The best shape of cluster for the infinite-U Hubbard model on the star lattice at n = 2/3

Spin-½ electrons move on an infinite two-dimensional lattice with sites A, B, C, D, E and F in each cell, and the operators c are projected so that no site is doubly occupied. Each cell's bonds, with the far end's cell offset in brackets, are of two types:
  α (in triangles): A–B, A–C, B–C, D–E, D–F, E–F
  β (between triangles): A–D, E–B(1,0), F–C(0,1)
Each site has three bonds.

  H = −Σ_bonds t T_ij,

with T_ij = Σ_σ (c†_iσ c_jσ + h.c.) and n_i = n_i↑ + n_i↓. Here t = 1. There are n = 2/3 electrons per site, or 4 per cell, and e is the ground-state energy per site.

Which of these clusters of seven sites gives the highest lower bound on e? Sites are named by position, so B10 is site B of cell (1,0).
  (a) A01 C01 D01 E01 F10 B11 C11
  (b) A00 B00 C00 D00 E00 B10 C10
  (c) A01 D01 E01 F01 F10 B11 C11
  (d) A00 B00 D00 E00 F00 C01 B10
  (e) A00 B00 D00 E00 F00 B01 C01
  (f) A00 B00 C00 D00 E00 F00 C01

Bounds are rounded outwards (lower ones down, upper ones up). Gaps come from the printed numbers.

Averaging a ground state over the lattice's symmetries keeps its energy and gives equivalent terms equal means. All sites are equivalent. So if a cluster operator h has the same total coefficient, for each type of term, as one cell of H − μ Σ n_i, then 6e − 4μ = ⟨h⟩, which is at least the lowest level λ of h over all sectors of particle number and Sᶻ. Each bound has its own best μ, and a cluster's means refer to a mixture of the lowest states of h with the right density. A cell has six α bonds and three β bonds, so with the sites numbered as listed, equal weights are:
cluster | bonds | shape | weight of a bond (α, β) | of a site
(a) | α 12 34 67, β 13 46 57 | path | 2, 1 | 6/7
(b) | α 12 13 23 45 67, β 14 56 | triangle, four dangling sites | 6/5, 3/2 | 6/7
(c) | α 23 24 34 67, β 12 36 57 | triangle, four dangling sites | 3/2, 1 | 6/7
(d) | α 12 34 35 45, β 13 47 56 | triangle, four dangling sites | 3/2, 1 | 6/7
(e) | α 12 34 35 45 67, β 13 57 | triangle, four dangling sites | 6/5, 3/2 | 6/7
(f) | α 12 13 23 45 46 56, β 14 67 | two triangles, one dangling site | 1, 3/2 | 6/7

Upper bounds come from trial states. Uncorrelated sites, filled at random, have energy 0. A Fermi sea with one fixed spin direction on each site (a net spin of 0.33 per site) gives e ≤ −0.6150. Separate strips holding 17/18 of the bonds, in matrix-product states of bond dimension 120, give e ≤ −0.7401. A gap is the distance from a lower bound to −0.7401, relative to the energy 0.7401 gained over the uncorrelated sites.

Each bound is at its best μ. N lists the particle numbers in one optimal mixture, with uncertified probabilities.
cluster | equal weights | optimized weights | gap | N | seconds
(a) | −0.9209 | −0.8686 | 17% | 4 (0.33), 5 (0.67) | 0.7
(b) | −0.8686 | −0.8365 | 13% | 4 (0.33), 5 (0.67) | 0.5
(c) | −0.8815 | −0.8159 | 10% | 4 (0.33), 5 (0.67) | 0.5
(d) | −0.8674 | −0.7941 | 7.3% | 4 (0.33), 5 (0.67) | 0.3
(e) | −0.8468 | −0.8108 | 9.6% | 4 (0.33), 5 (0.67) | 0.2
(f) | −0.8428 | −0.8045 | 8.7% | 4 (0.33), 5 (0.67) | 0.4

Cluster (d) is best after optimization, while with equal weights (f) is best. More bonds do not settle it: (f) has 8, against 7 in (d). Reweighting helps (d) most, by 0.0733.

The weights of (a), at μ = 1.69, round to
  h = −0.92 T_12 − 2.96 T_34 − 2.12 T_67 − 1.01 T_13 − 1.56 T_46 − 0.43 T_57 − n_1 − 0.51 n_2 − 2.35 n_3 − 2.61 n_4 − 0.08 n_5 − 2.06 n_6 − 1.53 n_7.
With 0, 1, 2, … electrons the lowest levels are about 0.00, −5.99, −9.77, −11.54, −11.970, −11.973, −11.54, −10.14. The proved minimum gives e ≥ [−11.9727 + 1.69 × 4]/6 ≥ −0.8688. A separate certificate, not shown, has less rounded coefficients, and its own minimum over all particle numbers gives −0.8686.

The weights of (f), at μ = 1.16, round to
  h = −1.54(T_12 + T_13)/2 + 0.02 T_23 − 1.4 T_45 − 2.14 T_46 − 0.94 T_56 − 2.01 T_14 − 0.99 T_67 − 1.52 n_1 − 0.34(n_2 + n_3)/2 − 2.44 n_4 − 0.75 n_5 − 1.72 n_6 − 0.19 n_7.
The levels are about 0.00, −5.57, −8.13, −9.22, −9.467, −9.471, −8.95, −6.96. The proved minimum gives e ≥ [−9.4713 + 1.16 × 4]/6 ≥ −0.8053. A separate certificate with less rounded coefficients gives −0.8045.

For (d), at μ = 1.17, h is the sum over rows of the coefficient times the average of the operators.
operators | equal share | mean at equal shares (uncertified) | optimized coefficient, rounded
T_ij on α bonds, total −6:
  T_12 | 1/4 | 0.87 | −0.37
  T_34, T_35 | 1/2 | 0.60 | −3.87
  T_45 | 1/4 | 0.63 | −1.76
T_ij on β bonds, total −3:
  T_13 | 1/3 | 0.40 | −1.25
  T_47, T_56 | 2/3 | 0.38 | −1.75
n_i, total −7.02:
  n_1 | 1/7 | 0.52 | −0.55
  n_2 | 1/7 | 0.59 | −0.16
  n_3 | 1/7 | 0.63 | −2.2
  n_4, n_5 | 2/7 | 0.60 | −3.84
  n_6, n_7 | 2/7 | 0.87 | −0.27
The levels are about 0.00, −5.97, −8.51, −9.24, −9.443, −9.445, −9.18, −7.02. The proved minimum gives e ≥ [−9.4448 + 1.17 × 4]/6 ≥ −0.7942. A separate certificate with less rounded coefficients gives −0.7941. Equal weights let ⟨n_6⟩ exceed ⟨n_1⟩ by 0.35, and the optimum brings both to about 0.67.

The gap 0.0540 of (d) splits among the terms of H by the difference of their uncertified means:
term | coefficient per site | mean in the bound | in the best trial state | part of the gap
T_ij on α bonds | −1 | 0.565 | 0.595 | −0.030
T_ij on β bonds | −0.5 | 0.457 | 0.290 | 0.084

Two shapes can share H, each adding its own λ. Pairing (d) with (a), (b), (c), (e) or (f) gains nothing at this precision.

Result: −0.7941 ≤ e ≤ −0.7401, a gap of 7.3%. The lower bound comes from the separate certificate for cluster (d). The best mean-field energy found, −0.6150, is too high by 0.1251 to 0.1791.